Limits on short-range order in an alloy on the ruby lattice

The infinite ruby lattice has sites (−1,−1), (2,−1), (1,1), (3,1), (−1,2), (1,3), repeated with periods (5,0) and (0,5), with metric R² = x² + xy + y². A fraction θ of the sites hold solute atoms (n = 1), and the rest host atoms (n = 0). Each symmetry class of pairs has a mean P = ⟨nᵢnⱼ⟩ and a Warren–Cowley parameter α = (P − θ²)/(θ − θ²).

class | R² | example | pairs per site
1 | 3 | (2,−1) to (1,1) | 1
2 | 4 | (1,1) to (3,1) | 1
4 | 9 | (−2,1) to (1,1) | 1
5 | 12 | (−1,−1) to (1,1) | 1/2

Bound α₅ from both sides, over all arrangements with (θ, α₁, α₂, α₄) = (1/4, −0.2, −0.2, 0.5), (1/3, −0.05, −0.3, 0.6), (1/2, −0.7, 0.7, 0.4), (1/4, 0.7, −0.05, 0.4) or (2/5, −0.6, −0.05, 0.05).

An inequality that holds in every state of a small cluster can be averaged over all the cluster's symmetry images. That makes it a linear constraint on the moments (θ, P₁, P₂, P₄, P₅) in any configuration, periodic or not. Below, a, b, c, … are the values on a cluster's sites, in order, and brackets give the classes of their pairs. Coexisting domains of periodic structures attain any weighted mean of their moments.

For (1/4, −0.2, −0.2, 0.5), P = (1 + 3α)/16.
Trivially P₁ ≥ 0, so α₁ ≥ −1/3. Let I be the pure host, with moments (0, 0, 0, 0, 0). Let II be solute atoms only at (1,−9), (3,−9), (−1,−6), (−1,−3), (1,−2), (1,1), (3,1), (−1,4), (2,4), (−1,7), (1,8), (−1,12), (1,13), with periods (5,0), (−10,25) (30-site cell), with moments (13/30, 0, 1/10, 1/3, 1/15). The mixture (11/26) I + (15/26) II attains it.
On the pair a (2,−1), b (1,1) [in class 1], L₁ = ⟨a(1−b)⟩ = θ − P₁ ≥ 0.
P₁ = θ − L₁ ≤ 1/4, so α₁ ≤ 1. Let III be the pure solute, with moments (1, 1, 1, 1, 1). The mixture (3/4) I + (1/4) III attains it.

Now fix α₁ = −0.2, so that P₁ = 1/40.
Trivially P₂ ≥ 0, so α₂ ≥ −1/3. Let IV be solute atoms only where x ≡ 2, 3 mod 5 (6-site cell), with moments (1/3, 0, 0, 0, 1/3). Let V be solute atoms only at (−1,−13), (1,−7), (−1,−6), (3,−4), (2,−1), (1,1), (−1,2), (1,8), (2,9), (1,11), (−1,14), (3,16), with periods (5,0), (−15,30) (36-site cell), with moments (1/3, 2/9, 0, 1/9, 0). The mixture (1/4) I + (51/80) IV + (9/80) V attains it.
On (1,1), (3,1) [in class 2], L₂ = ⟨b(1−a)⟩ = θ − P₂ ≥ 0.
P₂ = θ − L₂ ≤ 1/4, so α₂ ≤ 1. Let VI be solute atoms only where x ≡ 2, 4 mod 5 (6-site cell), with moments (1/2, 0, 1/2, 1/2, 0). The mixture (21/40) I + (9/20) VI + (1/40) III attains it.

Now fix α₂ = −0.2, so that P₁ = 1/40 and P₂ = 1/40.
Trivially P₄ ≥ 0, so α₄ ≥ −1/3. Let VII be solute atoms only where x + 2y ≡ 0, 2, 13 mod 15 (18-site cell), with moments (1/3, 1/9, 1/3, 0, 1/9). Let VIII be solute atoms only where 2x − y ≡ 1 mod 5 (6-site cell), with moments (1/3, 1/6, 0, 0, 0). The mixture (1/4) I + (23/40) IV + (3/40) VII + (1/10) VIII attains it.
On (−2,1), (1,1) [in class 4], L₃ = ⟨a(1−b)⟩ = θ − P₄ ≥ 0.
P₄ = θ − L₃ ≤ 1/4, so α₄ ≤ 1. Let IX be solute atoms only where 4x − y ≡ 1, 9, 12, 13 mod 15 (18-site cell), with moments (1/3, 0, 0, 1/3, 0). Let X be solute atoms only where x − y ≡ 0 mod 3 (18-site cell), with moments (1/3, 1/3, 0, 1/3, 1/3). Let XI be solute atoms only where y ≡ 1, 4, 7, 8 mod 10 (12-site cell), with moments (1/2, 0, 1/6, 1/2, 0). The mixture (13/40) I + (9/20) IX + (3/40) X + (3/20) XI attains it.

Now fix α₄ = 0.5, so that P₁ = 1/40, P₂ = 1/40 and P₄ = 5/32.
Trivially P₅ ≥ 0, so α₅ ≥ −1/3. Let XII be solute atoms only where y ≡ 2 mod 5 (6-site cell), with moments (1/6, 0, 0, 0, 0). The mixture (11/160) I + (33/80) XII + (57/160) IX + (9/80) V + (1/20) VI attains it.
On the right triangle a (2,−1), b (−2,1), c (1,1) [ac in class 1; bc in 4; ab in 5], the integer N = a−b+c has ⟨N⟩ = θ and ⟨N²⟩ = 3θ + 2P₁ − 2P₄ − 2P₅, so N(N−1) ≥ 0 gives L₄ = θ + P₁ − P₄ − P₅ ≥ 0.
P₅ = θ + P₁ − P₄ − L₄ ≤ 19/160, so α₅ ≤ 3/10. The mixture (3/10) I + (9/32) IV + (63/160) IX + (1/40) III attains it. These bounds on α₅ span 48% of a lone pair's range, −1/3 to 1.

For (1/3, −0.05, −0.3, 0.6), P = (1 + 2α)/9, so P₁ = 1/10, P₂ = 2/45 and P₄ = 11/45.
On the sites of L₄, (a+b−c)(a+b−c−1) ≥ 0 gives L₅ = θ − P₁ − P₄ + P₅ ≥ 0.
P₅ = P₁ + P₄ + L₅ − θ ≥ 1/90, so α₅ ≥ −9/20. The mixture (1/18) I + (7/15) IX + (2/5) V + (1/15) VI + (1/90) III attains it.
P₅ = θ + P₁ − P₄ − L₄ ≤ 17/90, so α₅ ≤ 7/20. The mixture (4/45) I + (4/15) IV + (13/30) IX + (1/6) X + (2/45) III attains it. These bounds on α₅ span 53% of a lone pair's range, −1/2 to 1.

For (1/2, −0.7, 0.7, 0.4), P = (1 + α)/4, so P₁ = 3/40, P₂ = 17/40 and P₄ = 7/20.
On a (1,−2), b (2,−1), c (−2,1), d (1,1), e (−1,2) [ab, bd, ce, de in 1; ac, ad, be, cd in 4; ae, bc in 5], N = a+b+c+d+e has ⟨N⟩ = 5θ and ⟨N²⟩ = 5θ + 8P₁ + 8P₄ + 4P₅, so (N−2)(N−3) ≥ 0 gives L₆ = 3 − 10θ + 4P₁ + 4P₄ + 2P₅ ≥ 0.
P₅ = (10θ + L₆ − 3 − 4P₁ − 4P₄)/2 ≥ 3/20, so α₅ ≥ −2/5. Let XIII be solute atoms only at (2,−1), (−1,2), (1,3), with periods (5,0), (0,5) (6-site cell), with moments (1/2, 1/6, 1/6, 1/6, 1/3). Let XIV be solute atoms only where 9x − y ≡ 1, 2, 3, 4, 6, 8, 17, 19 mod 20 (24-site cell), with moments (1/2, 1/6, 1/2, 1/6, 1/3). The mixture (11/20) VI + (9/40) XIII + (9/40) XIV attains it.
P₅ = θ + P₁ − P₄ − L₄ ≤ 9/40, so α₅ ≤ −1/10. Let XV be solute atoms only where y ≡ 0 mod 2 (12-site cell), with moments (1/2, 1/6, 1/2, 1/6, 1/2). Let XVI be host atoms only where y ≡ 2, 3 mod 5 (6-site cell), with moments (2/3, 1/3, 1/3, 1/3, 2/3). The mixture (9/80) IV + (11/20) VI + (9/40) XV + (9/80) XVI attains it. These bounds on α₅ span 15% of a lone pair's range, −1 to 1. They rule out α₅ = 0.

For (1/4, 0.7, −0.05, 0.4), P = (1 + 3α)/16, so P₁ = 31/160, P₂ = 17/320 and P₄ = 11/80.
P₅ = P₁ + P₄ + L₅ − θ ≥ 13/160, so α₅ ≥ 1/10. The mixture (57/160) I + (81/160) V + (27/320) X + (17/320) III attains it.
On the sites of L₆, N = a−b+c+d−e has ⟨N⟩ = θ and ⟨N²⟩ = 5θ − 8P₁ + 8P₄ − 4P₅, so N(N−1) ≥ 0 gives L₇ = θ − 2P₁ + 2P₄ − P₅ ≥ 0.
P₅ = θ − 2P₁ + 2P₄ − L₇ ≤ 11/80, so α₅ ≤ 2/5. The mixture (57/160) I + (27/80) VIII + (81/320) X + (17/320) III attains it. These bounds on α₅ span 23% of a lone pair's range, −1/3 to 1. They rule out α₅ = 0.

For (2/5, −0.6, −0.05, 0.05), P = (4 + 6α)/25, so P₁ = 2/125, P₂ = 37/250 and P₄ = 43/250.
On the regular hexagon a (1,−2), b (−1,−1), c (2,−1), d (−2,1), e (1,1), f (−1,2) [ab, ac, bd, ce, df, ef in 1; ad, ae, bc, bf, cf, de in 4; af, be, cd in 5], N = a+b+c+d+e+f has ⟨N⟩ = 6θ and ⟨N²⟩ = 6θ + 12P₁ + 12P₄ + 6P₅, so (N−2)(N−3) ≥ 0 gives L₈ = 1 − 4θ + 2P₁ + 2P₄ + P₅ ≥ 0.
P₅ = 4θ + L₈ − 1 − 2P₁ − 2P₄ ≥ 28/125, so α₅ ≥ 4/15. Let XVII be solute atoms only where y ≡ 1, 2 mod 5 (6-site cell), with moments (1/2, 1/3, 1/6, 1/6, 0). The mixture (3/5) IV + (9/125) XI + (61/250) VI + (9/125) XIII + (3/250) XVII attains it.
P₅ = θ + P₁ − P₄ − L₄ ≤ 61/250, so α₅ ≤ 7/20. The mixture (1/250) I + (147/250) IV + (21/125) XI + (18/125) VI + (12/125) XV attains it. These bounds on α₅ span 5.0% of a lone pair's range, −2/3 to 1. They rule out α₅ = 0.

The searches whose results were kept took 0.02 s, with candidate clusters and inequalities already listed.